Density-matrix bounds for HBOH⁺ as the B–O bond stretches, (6e, 6o)

The model geometry is linear, with these bond lengths in Å: B–O 1.22; B–H1 1.19; O–H2 0.97. From there B–O is set to r = 1, 1.22, 1.5, 1.8, 2.1 and 2.4 Å, the pieces moving rigidly. At each point H is the Coulomb Hamiltonian of 6 electrons in the 6 natural orbitals of a ¹A₁ CASSCF/cc-pVDZ solution, with 4 inner orbitals (4 a₁) kept full. This finite model is defined by its integrals in double precision, and its lower bounds say nothing about the continuum.

Orbitals at 1.22 Å (C2v labels; main atomic weights):
1 (a₁): σ(B–O); O 2p 50%, O 2s 21%
2 (b₁), 3 (b₂): π(B–O); O 2p 84%, B 2p 15%
4 (b₁), 5 (b₂): π*(B–O); B 2p 57%, O 2p 11%, non-valence 32%
6 (a₁): σ*(B–O); B 2s 33%, B 2p 29%, O 2s 14%, non-valence 10%

E(r) is H's lowest singlet eigenvalue, in millihartree (mEh) from −100.451 hartree. The correlation energy will mean its depth below the restricted Hartree–Fock solution of H that is reached from Φ, the closed-shell determinant of these orbitals with most weight in that state. How do the lower bounds hold up along this path, and do MP2 or coupled cluster fall below them?

Energy bounds are rounded outwards (lower ones down, upper ones up), and MP2, CCSD and CCSD(T) energies towards E. The bounds' gaps, and the percentages that follow, come from the printed numbers.

⟨H⟩ is linear in the one- and two-electron density matrices (the moments), so its minimum under conditions that every state obeys is a lower bound, here certified in interval arithmetic. The minimizing moments are called the optimum. With annihilators a, occupations n = a†a and their total N, ⟨B†B⟩ ≥ 0 for any linear combination B of monomials aa (D), a†a† (Q) or a†a (G). For aaa (T1) or a†aa (T2), the three-electron terms cancel in ⟨B†B + BB†⟩ ≥ 0. The moments are spin-invariant, and obey the sum rules ⟨X(N − 6)⟩ = ⟨XS_z⟩ = 0 for X = 1 or a†a.

Full CI gives the trial state Ψ (¹A₁), which is numerically exact, so the gaps below are the lower bounds' own slack.
r | natural occupations | weight of Φ | correlation energy | E ≤
1 Å | 1.99 1.98 1.98 0.02 0.02 0.01 | 0.97 | 80.9 | 35.039
1.22 Å | 1.98 1.97 1.97 0.03 0.03 0.02 | 0.97 | 94.9 | −95.115
1.5 Å | 1.97 1.97 1.97 0.03 0.03 0.03 | 0.95 | 110 | −25.910
1.8 Å | 1.96 1.96 1.96 0.05 0.04 0.04 | 0.94 | 124 | 100.697
2.1 Å | 1.95 1.95 1.93 0.07 0.05 0.05 | 0.92 | 138 | 214.658
2.4 Å | 1.91 1.84 1.84 0.16 0.16 0.10 | 0.79 | 157 | 300.08

Lower bounds, with each gap as a share of the correlation energy:
r | DQ | DQG | DQG+T1 | DQG+T1+T2
1 Å | −319 (438%) | 33.454 (2.0%) | 33.976 (1.3%) | 34.873 (0.21%)
1.22 Å | −540 (469%) | −97.39 (2.4%) | −96.643 (1.6%) | −95.385 (0.28%)
1.5 Å | −575 (499%) | −28.92 (2.7%) | −28.17 (2.1%) | −26.363 (0.41%)
1.8 Å | −532 (510%) | 96.72 (3.2%) | 97.41 (2.7%) | 99.959 (0.60%)
2.1 Å | −490 (511%) | 208.85 (4.2%) | 209.68 (3.6%) | 213.503 (0.84%)
2.4 Å | −579 (560%) | 287.21 (8.2%) | 288.35 (7.5%) | 296.09 (2.5%)
mean seconds | 0.06 | 0.1 | 0.2 | 0.5

Next is the DQG optimum, uncertified. An eigenvalue is the least value of a condition's mean square over B with coefficients of norm 1 (– if above −10⁻⁵).
r | DQG gap | largest difference from Ψ's occupations | T1 eigenvalue | T2 eigenvalue | gap closed by T1
1 Å | 1.585 | 0.0009 | −0.00074 | −0.00098 | 33%
1.22 Å | 2.275 | 0.0015 | −0.0010 | −0.0015 | 33%
1.5 Å | 3.01 | 0.0026 | −0.0014 | −0.0021 | 25%
1.8 Å | 3.977 | 0.0048 | −0.0018 | −0.0023 | 17%
2.1 Å | 5.808 | 0.011 | −0.0027 | −0.0042 | 14%
2.4 Å | 12.87 | 0.039 | −0.0060 | −0.0096 | 8.9%

At 1.22 Å, Ψ has the leading weights |222000⟩ 0.965, |211110⟩ 0.0093, |202200⟩ 0.0058 (digits are occupations of that point's natural orbitals, in order). The DQG optimum violates T1, for example on orbitals 2 [π(B–O)], 4 [π*(B–O)] and 6 [σ*(B–O)]. Take B₁ = a₆↓a₆↑a₂↑ and B₂ = a₄↓a₄↑a₂↑ (braces are anticommutators).
rounded mean of | Ψ | DQG
{B₁†, B₁} = n₂↑n₆↑n₆↓ + (1−n₂↑)(1−n₆↑)(1−n₆↓) = 1 − n₂↑ − n₆↑ − n₆↓ + n₂↑n₆↑ + n₂↑n₆↓ + n₆↑n₆↓ | 0.0133 | 0.0131
{B₂†, B₂} = n₂↑n₄↑n₄↓ + (1−n₂↑)(1−n₄↑)(1−n₄↓) | 0.0004 | −0.0001
{B₁†, B₂} = [n₂↑ + (1−n₂↑)]a†₆↑a†₆↓a₄↓a₄↑ = a†₆↑a†₆↓a₄↓a₄↑ | 0.0016 | 0.0023
The last column's −0.0001 for B₂ is already impossible, and the cross term makes it worse. For B = B₁ − 4B₂, ⟨B†B + BB†⟩ = 0.0131 − 16×0.0001 − 8×0.0023 = −0.0069, against 0.0069 in Ψ. Alone, this 2×2 block gains next to nothing.

That optimum also violates T2, for example on orbitals 1 [σ(B–O)], 3 [π(B–O)], 4, 5 [π*(B–O)] and 6 [σ*(B–O)]. Take B₁ = a†₄↓a₅↑a₃↑ and B₂ = a†₄↓a₆↑a₁↑.
rounded mean of | Ψ | DQG
{B₁†, B₁} = n₃↑(1−n₄↓)n₅↑ + (1−n₃↑)n₄↓(1−n₅↑) = n₄↓ − n₃↑n₄↓ + n₃↑n₅↑ − n₄↓n₅↑ | 0.00050 | 0.00046
{B₂†, B₂} = n₁↑(1−n₄↓)n₆↑ + (1−n₁↑)n₄↓(1−n₆↑) | 0.00073 | 0.00022
{B₁†, B₂} = [(1−n₄↓) + n₄↓]a†₃↑a†₅↑a₆↑a₁↑ = a†₃↑a†₅↑a₆↑a₁↑ | −0.00037 | −0.00051
In the last column the cross term's size exceeds the Cauchy–Schwarz limit √(0.00046×0.00022) = 0.00032. For B = B₁ + B₂, ⟨B†B + BB†⟩ = 0.00046 + 0.00022 − 2×0.00051 = −0.00034, against 0.00049 in Ψ. Alone, this 2×2 block gains next to nothing.

At 2.4 Å, where the DQG gap is largest in mEh, Ψ has the leading weights |222000⟩ 0.795, |211110⟩ 0.052, |112101⟩ 0.023. The DQG optimum violates T1, for example on orbitals 1 [σ(B–O, O–H2)] and 6 [σ*(B–O)]. For B = a₆↓a₆↑a₁↑, {B†, B} = n₁↑n₆↑n₆↓ + (1−n₁↑)(1−n₆↑)(1−n₆↓) = 1 − n₁↑ − n₆↑ − n₆↓ + n₁↑n₆↑ + n₁↑n₆↓ + n₆↑n₆↓ has the mean 0.003 in Ψ, but −0.002 in that optimum. Alone, this inequality gives E ≥ 287.26, closing 0.4% of the gap.

That optimum also violates T2, for example on orbitals 2 [π(B–O)], 4 [π*(B–O)] and 6 [σ*(B–O)]. Take B₁ = a†₂↓a₆↑a₄↑ and B₂ = a†₆↓a₄↑a₂↑.
rounded mean of | Ψ | DQG
{B₁†, B₁} = (1−n₂↓)n₄↑n₆↑ + n₂↓(1−n₄↑)(1−n₆↑) = n₂↓ − n₂↓n₄↑ − n₂↓n₆↑ + n₄↑n₆↑ | 0.8431 | 0.8106
{B₂†, B₂} = n₂↑n₄↑(1−n₆↓) + (1−n₂↑)(1−n₄↑)n₆↓ | 0.0018 | 0.0001
{B₁†, B₂} = [n₄↑ + (1−n₄↑)]a†₆↑a†₆↓a₂↓a₂↑ = a†₆↑a†₆↓a₂↓a₂↑ | −0.0286 | −0.0371
In the last column the cross term's size exceeds the Cauchy–Schwarz limit √(0.8106×0.0001) = 0.0090. For B = B₁ + 14B₂, ⟨B†B + BB†⟩ = 0.8106 + 196×0.0001 − 28×0.0371 = −0.2086, against 0.3951 in Ψ. Alone, this 2×2 block gives E ≥ 287.23, closing 0.2% of the gap.

MP2, CCSD (iterated from the CISD amplitudes) and CCSD(T) are floating-point values for the same H, on the restricted Hartree–Fock solution that Φ relaxes to. A value below a lower bound is marked with the first rung that shows it. Unmarked values lie above E.
r | HOMO–LUMO gap (hartree) | MP2 | CCSD | CCSD(T)
1 Å | 1.44 | 40.3 | 35.46 | 35.28
1.22 Å | 1.25 | −90.5 | −94.29 | −94.72
1.5 Å | 1.10 | −23.6 | −24.28 | −25.32
1.8 Å | 0.85 | 98.95 < DQG+T1+T2 | 103.9 | 101.38
2.1 Å | 0.61 | 207.0 < DQG | 221.9 | 214.94
2.4 Å | 0.40 | 339.5 | 340.2 | 292.9 < DQG+T1+T2
MP2 is below this H's exact energy at 1.8 Å and 2.1 Å, at 2.1 Å by at least 213.503 − 207.0 = 6.503 mEh (4.7% of the correlation energy). CCSD(T) is below this H's exact energy at 2.4 Å, by at least 296.09 − 292.9 = 3.19 mEh (2.0% of the correlation energy).

One point's lower bound and another's upper bound enclose E(2.4 Å) − E(1.22 Å), which the trial energies put at 395.195.
conditions | at least | at most | width over that
DQG | 287.21 − (−95.115) = 382.325 | 300.08 − (−97.39) = 397.47 | 3.8%
DQG+T1 | 288.35 − (−95.115) = 383.465 | 300.08 − (−96.643) = 396.723 | 3.4%
DQG+T1+T2 | 296.09 − (−95.115) = 391.205 | 300.08 − (−95.385) = 395.465 | 1.1%
DQG proves that 1.22 Å is the lowest of these points in this orbital space, whereas DQ cannot rule out 1 Å, 1.5 Å, 1.8 Å, 2.1 Å or 2.4 Å.